A moment hierarchy for spins 1 on a polyhedron of 24 triangles and 2 quadrilaterals

All 16 sites have spin s = 1. H = Σ J Sᵢ·Sⱼ over 40 bonds:
J = 1 on the path 1–2–…–16, 1–3, 1–5, 1–6, 2–6, 2–12, 3–5, 3–12, 3–13, 4–8, 4–16, 5–7, 5–8, 6–11, 6–12, 7–10, 8–10, 8–16, 9–15, 9–16, 10–14, 10–15, 11–14, 12–14, 13–16, 14–16
It has 4.3×10⁷ states and 8 site symmetries. Enclose its ground-state energy E₀.

Bounds are rounded outwards (lower ones down, upper ones up). Gaps and percentages come from the printed bounds.

Luttinger–Tisza. As a matrix, J + diag(μ) ⪰ 0 for μ = 1.81 on {1,2,9,15}, 3.31 on {3,6,10,16}, 2.33 on {4,7,11,13} and 2.24 on {5,8,12,14}. Then H + ½Σ μSᵢ² is a sum of squares, and E₀ ≥ −½Σ μ s(s+1) = −½(4×1.81×2 + 4×3.31×2 + 4×2.33×2 + 4×2.24×2) ≥ −38.760. With s² instead, unentangled states have ⟨H⟩ ≥ −19.380.

Or split H into solvable pieces and their symmetry images, and add up the minima. S(A) sums the spins on the sites A:
  0.5 S(3,16)·S(4,13) ≥ −0.5×2×(2 + 1) = −3; likewise S(6,10)·S(7,11)
  0.25 S(1,2,3)² ≥ 0; likewise S(1,2,6)², S(9,10,15)² and S(9,15,16)²
  0.25 S(1,3,5)² ≥ 0 [8 images]
  0.25 S(3,4,5)² ≥ 0 [8 images]
  0.25 S(4,5,8)² ≥ 0; likewise S(5,7,8)², S(11,12,14)² and S(12,13,14)²
Pairs in several pieces get their full J: 2×0.5 = 1 on 1–2, 1–3, 1–5, 3–4, 3–5, 4–5, 5–8 (and pairs equivalent by symmetry). Subtract the squares' s(s+1) terms, 18×2 = 36. So E₀ ≥ −2×3 − 36 = −42. Luttinger–Tisza's optimum would make 0.5 S(3,16)·S(4,13) ≈ −3.40, below its minimum.

From above, couple spins of sizes a and b to c (a ⊗ b → c), step by step. In a coupled state Sᵢ acts as gᵢS(A) (projection theorem), with g = 1 at first. Joining A to B adds the energy K times the product S(A)·S(B), where K = Σ J gᵢgⱼ over the bonds between them:
  Align S(1,12) to 2: g = 1/2.
  Align S(3,16) to 2: g = 1/2.
  Align S(4,13) to 2: g = 1/2.
  Align S(6,10) to 2: g = 1/2.
  Align S(7,11) to 2: g = 1/2.
  Align S(9,14) to 2: g = 1/2.
  S(1,12) with S₂, 2 ⊗ 1 → 1: product (2 − 6 − 2)/2 = −3, K = 2×1×(1/2) = 1, energy −3; g scales by (6 − 3)/2 = 3/2 and −1/2.
  S(1,2,12) with S₈, 1 ⊗ 1 → 2: product (6 − 2 − 2)/2 = 1, K = 0, energy 0; g scales by 1/2 and 1/2.
  S(1,2,8,12) with S₅, 2 ⊗ 1 → 1: product (2 − 6 − 2)/2 = −3, K = 1×(3/8) + 1×(1/2) = 0.875, energy −2.625; g scales by (6 − 3)/2 = 3/2 and −1/2.
  S(1,2,5,8,12) with S₁₅, 1 ⊗ 1 → 2: product (6 − 2 − 2)/2 = 1, K = 0, energy 0; g scales by 1/2 and 1/2.
  S(3,16) with S(4,13), 2 ⊗ 2 → 0: product (0 − 6 − 6)/2 = −6, K = 4×1×(1/2)×(1/2) = 1, energy −6.
  S(1,2,5,8,12,15) with S(9,14), 2 ⊗ 2 → 0: product (0 − 6 − 6)/2 = −6, K = 1×(3/8)×(1/2) + 1×(9/32)×(1/2) + 2×1×(1/2)×(1/2) = 53/64, energy −159/32.
  S(6,10) with S(7,11), 2 ⊗ 2 → 0: product (0 − 6 − 6)/2 = −6, K = 4×1×(1/2)×(1/2) = 1, energy −6.
So E₀ ≤ −3 − 2.625 − 2×6 − 159/32 = −723/32, with S = 0.

Matrix-product states of spin 1 keeping 10, 30, 100 and 300 multiplets (18 s) certify E₀ ≤ −24.511, −25.368, −25.698 and −25.748. From below, minimize ⟨H⟩ over moments that obey ⟨O†O⟩ ≥ 0 for O in a growing span of operators, and two commutator conditions that any ground state meets. Quadratics are Sᵢ·Sⱼ, Sᵢ×Sⱼ and the symmetric traceless tensors SᵢᵃSⱼᵇ (also with i = j). Gaps are relative to the best trial energy, −25.748:
  the identity and the 16 spins, which is Luttinger–Tisza with the best μ (26 moments, <0.1 s): E₀ ≥ −38.707, gap 50%
  + quadratics on the 40 bonds (407 moments, 0.3 s): E₀ ≥ −28.061, gap 9.0%
  + quadratics on 98 pairs within distance 2 (1046 moments, 2 s): E₀ ≥ −27.247, gap 5.8%
  + quadratics on all 120 pairs (1084 moments, 2 s): E₀ ≥ −27.138, gap 5.4%
  + ⟨[H, Sᵢ·Sⱼ×Sₖ]⟩ = 0 (1084 moments, 3 s): E₀ ≥ −27.100, gap 5.3%
  + ⟨[O†, [H, O]]⟩ ≥ 0 (1084 moments, 10 s): E₀ ≥ −26.958, gap 4.7%
So −1.6849 ≤ E₀/16 ≤ −1.6092. Entanglement gains at least −19.38 + 25.748 = 6.368, and the enclosure's width, 1.21, is 19% of that.

The quadratics gain 11.569 in reaching −27.138. That bound falls to −28.539 (12% of the gain lost) without Sᵢ·Sⱼ, falls to −33.499 (55% of the gain lost) without Sᵢ×Sⱼ and falls to −27.144 (under 1% of the gain lost) without the tensors.

Uncertified mean ⟨Sᵢ·Sⱼ⟩ in the last relaxation (trial state in brackets), for 52 of the 120 pairs:
  distance 1: −0.553 (−0.409) on 2 pairs like 1–2, −0.704 (−0.712) on 8 pairs like 1–3, −1.029 (−1.218) on 4 pairs like 1–5, −1.083 (−1.195) on 8 pairs like 3–4, −0.143 (0.148) on 8 pairs like 3–5, −0.592 (−0.527) on 8 pairs like 4–5, −0.784 (−0.881) on 2 pairs like 5–8
  distance 2: 0.664 (0.585) on 8 pairs like 1–4
  distance 3: 0.061 (−0.138) on 2 pairs like 1–9
  distance 4: 0.517 (0.658) on 2 pairs like 1–15
The pieces' gap of 63% arises as the trial state's unrounded correlations give 0.5 S(3,16)·S(4,13) ≈ −2.39 against −3, 0.25 S(1,2,3)² ≈ 0.58 against 0, 0.25 S(1,3,5)² ≈ 0.61 against 0, 0.25 S(3,4,5)² ≈ 0.71 against 0 and 0.25 S(4,5,8)² ≈ 0.53 against 0.

With ⟨H⟩ at most the trial energy, quadratics and commutators certify that in any ground state ⟨Sᵢ·Sⱼ⟩, averaged over the 8 pairs like 3–5, is in [−0.865, 0.563], which leaves its sign open. Likewise S(S+1) ≤ 15.5, so the total spin is at most 3.